Spin conditions in density-matrix bounds: AlS₂, (7e, 6o)

The model geometry is linear, with these bond lengths in Å: each Al–S 2.07. H is the Coulomb Hamiltonian of 7 electrons in the 6 natural orbitals of a ²B₃g CASSCF/def2-SVP solution, with 19 inner orbitals (7 ag, 1 b₂g, 1 b₃g, 6 b₁u, 2 b₂u, 2 b₃u) kept full. This finite model is defined by its integrals in double precision, and its lower bounds say nothing about the continuum.

Orbitals (D2h labels; main atomic weights):
1 (b₃u): π(Al–S); S 3p 78%, Al 3p 22%
2 (b₂g): nonbonding π; S 3p 99%
3 (b₂u): π(Al–S); S 3p 72%, Al 3p 28%
4 (b₃g): nonbonding π; S 3p 99%
5 (b₂u): π*(Al–S); Al 3p 71%, S 3p 28%
6 (b₃u): π*(Al–S); Al 3p 77%, S 3p 22%

The determinant Φ with occupations |222100⟩ and unpaired spins up lies at −1036.6619 hartree. E is H's lowest doublet eigenvalue, in millihartree (mEh) from there, and −E will be called the correlation energy. How much does each way of imposing the spin tighten the lower bound, and can the bounds order the doublet and the quartet of this H?

Energy bounds are rounded outwards (lower ones down, upper ones up). The gaps and percentages that follow come from the printed numbers.

⟨H⟩ is linear in the one- and two-electron density matrices (the moments), so its minimum under conditions that every state obeys is a lower bound, here certified in interval arithmetic. The minimizing moments are called the optimum. With annihilators a, occupations n = a†a and their total N, ⟨B†B⟩ ≥ 0 for any linear combination B of monomials aa (D), a†a† (Q) or a†a (G). For aaa (T1) or a†aa (T2), the three-electron terms cancel in ⟨B†B + BB†⟩ ≥ 0. T2′ is ⟨B†B + CC†⟩ ≥ 0, where C is of type a†aa and B adds single annihilators to it.

Full CI (51 ²B₃g functions) gives a state Ψ with the leading weights |222100⟩ 0.899, |221110⟩ 0.041, |211201⟩ 0.032, |121111⟩ 0.0089, |220120⟩ 0.0088, |022102⟩ 0.0028 and occupations 1.983, 1.961, 1.894, 1.034, 0.072, 0.056. Another doublet lies only about 1.9 mEh higher, so an optimum may resemble a mixture of states more than Ψ. Ψ proves E ≤ −49.667 and is numerically exact, so a lower bound's gap to that is its own slack. The lowest quartet (⁴B₃g, led by |221110⟩ 0.795, |122101⟩ 0.092) is at most 111.189 and the lowest sextet (⁶B₂u, led by |211111⟩ 0.996, |111112⟩ 0.0038) is at most 372.1.

With only ⟨X(N − 7)⟩ = 0, for X = 1 or a†a, every spin is admitted. ⟨X(S_z − 1/2)⟩ = 0 admits every S ≥ 1/2. ⟨S²⟩ = 3/4 can also be put on spin-averaged moments. One can also fix ⟨S²⟩ together with any S_z of the doublet. In the top component, S_z = 1/2, which is Ψ's and has 4 ↑ and 3 ↓ electrons, ⟨S₋S₊⟩ = 3/4 − 1/2×3/2 = 0, so ⟨XS₊⟩ = 0 as well.

Lower bounds on E, with gaps over the correlation energy:
imposed | moments | DQG | DQG+T1 | DQG+T1+T2′ | seconds | ⟨S²⟩ at DQG
no spin | 117 | −65.71 (32%) | −54.88 (10%) | −50.623 (1.9%) | 0.1/0.2/0.7 | 0.50
S², averaged | 117 | −62.50 (26%) | −54.77 (10%) | −50.616 (1.9%) | 0.1/0.2/0.7 | 0.75
S_z = 1/2 alone | 274 | −55.24 (11%) | −51.98 (4.7%) | −49.906 (0.48%) | 0.2/0.5/2.2 | 0.76
S², S_z = 1/2, S₊ | 274 | −55.10 (11%) | −51.81 (4.3%) | −49.891 (0.45%) | 0.2/0.4/2.2 | 0.75

The top component closes 58% of the averaged DQG gap.

With S_z = 1/2 alone, the DQG optimum breaks ⟨XS₊⟩ = 0 for X = a†₂↓a₂↑.
term of XS₊ | Ψ | that optimum
a†₁↑a†₂↓a₂↑a₁↓ | −0.001 | 0.005
n₂↓ − n₂↑n₂↓ | 0.019 | 0.022
a†₂↓a†₃↑a₃↓a₂↑ | −0.001 | −0.002
a†₂↓a†₄↑a₄↓a₂↑ | 0.000 | 0.000
a†₂↓a†₅↑a₅↓a₂↑ | 0.000 | 0.002
a†₂↓a†₆↑a₆↓a₂↑ | −0.017 | −0.020
sum | 0.000 | 0.007

Even in the top component, the DQG optimum violates T1, for example on orbitals 1 [π(Al–S)], 2 [nonbonding π] and 6 [π*(Al–S)]. For B = a₆↓a₂↓a₁↓ (braces are anticommutators), {B†, B} = n₁↓n₂↓n₆↓ + (1−n₁↓)(1−n₂↓)(1−n₆↓) = 1 − n₁↓ − n₂↓ − n₆↓ + n₁↓n₂↓ + n₁↓n₆↓ + n₂↓n₆↓ has the rounded mean 0.000 in Ψ, but −0.022 in that optimum. Alone, this inequality gives E ≥ −54.43, closing 12% of the gap.

There too, the DQG optimum violates T2, for example on orbitals 4 [nonbonding π] and 5, 6 [π*(Al–S)]. For B = a†₆↓a₅↓a₄↓, {B†, B} = n₄↓n₅↓(1−n₆↓) + (1−n₄↓)(1−n₅↓)n₆↓ = n₆↓ + n₄↓n₅↓ − n₄↓n₆↓ − n₅↓n₆↓ has the mean 0.007 in Ψ, but −0.018 in that optimum. Alone, this inequality gives E ≥ −54.47, closing 12% of the gap.

With averaged moments, the DQG optimum violates T1, for example on orbitals 3 [π(Al–S)], 4 [nonbonding π] and 5 [π*(Al–S)]. For B = a₅↑a₄↑a₃↑, {B†, B} = n₃↑n₄↑n₅↑ + (1−n₃↑)(1−n₄↑)(1−n₅↑) = 1 − n₃↑ − n₄↑ − n₅↑ + n₃↑n₄↑ + n₃↑n₅↑ + n₄↑n₅↑ has the rounded mean 0.000 in the averaged Ψ, but −0.016 in that optimum.

The quartet is bounded with averaged moments and ⟨S²⟩ = 15/4. With the top component's bounds and the two trial energies, that encloses its height above the doublet.
conditions | quartet ≥ | at least | at most
DQG | 64.8 | 64.8 − (−49.667) = 114.467 | 111.189 − (−55.10) = 166.289
DQG+T1 | 74.3 | 74.3 − (−49.667) = 123.967 | 111.189 − (−51.81) = 162.999
DQG+T1+T2′ | 76.2 | 76.2 − (−49.667) = 125.867 | 111.189 − (−49.891) = 161.080
DQG proves that the doublet is the lower of the two in these orbitals, and the last rung pins the splitting to a width of 35.213, or 22% of the trial energies' difference.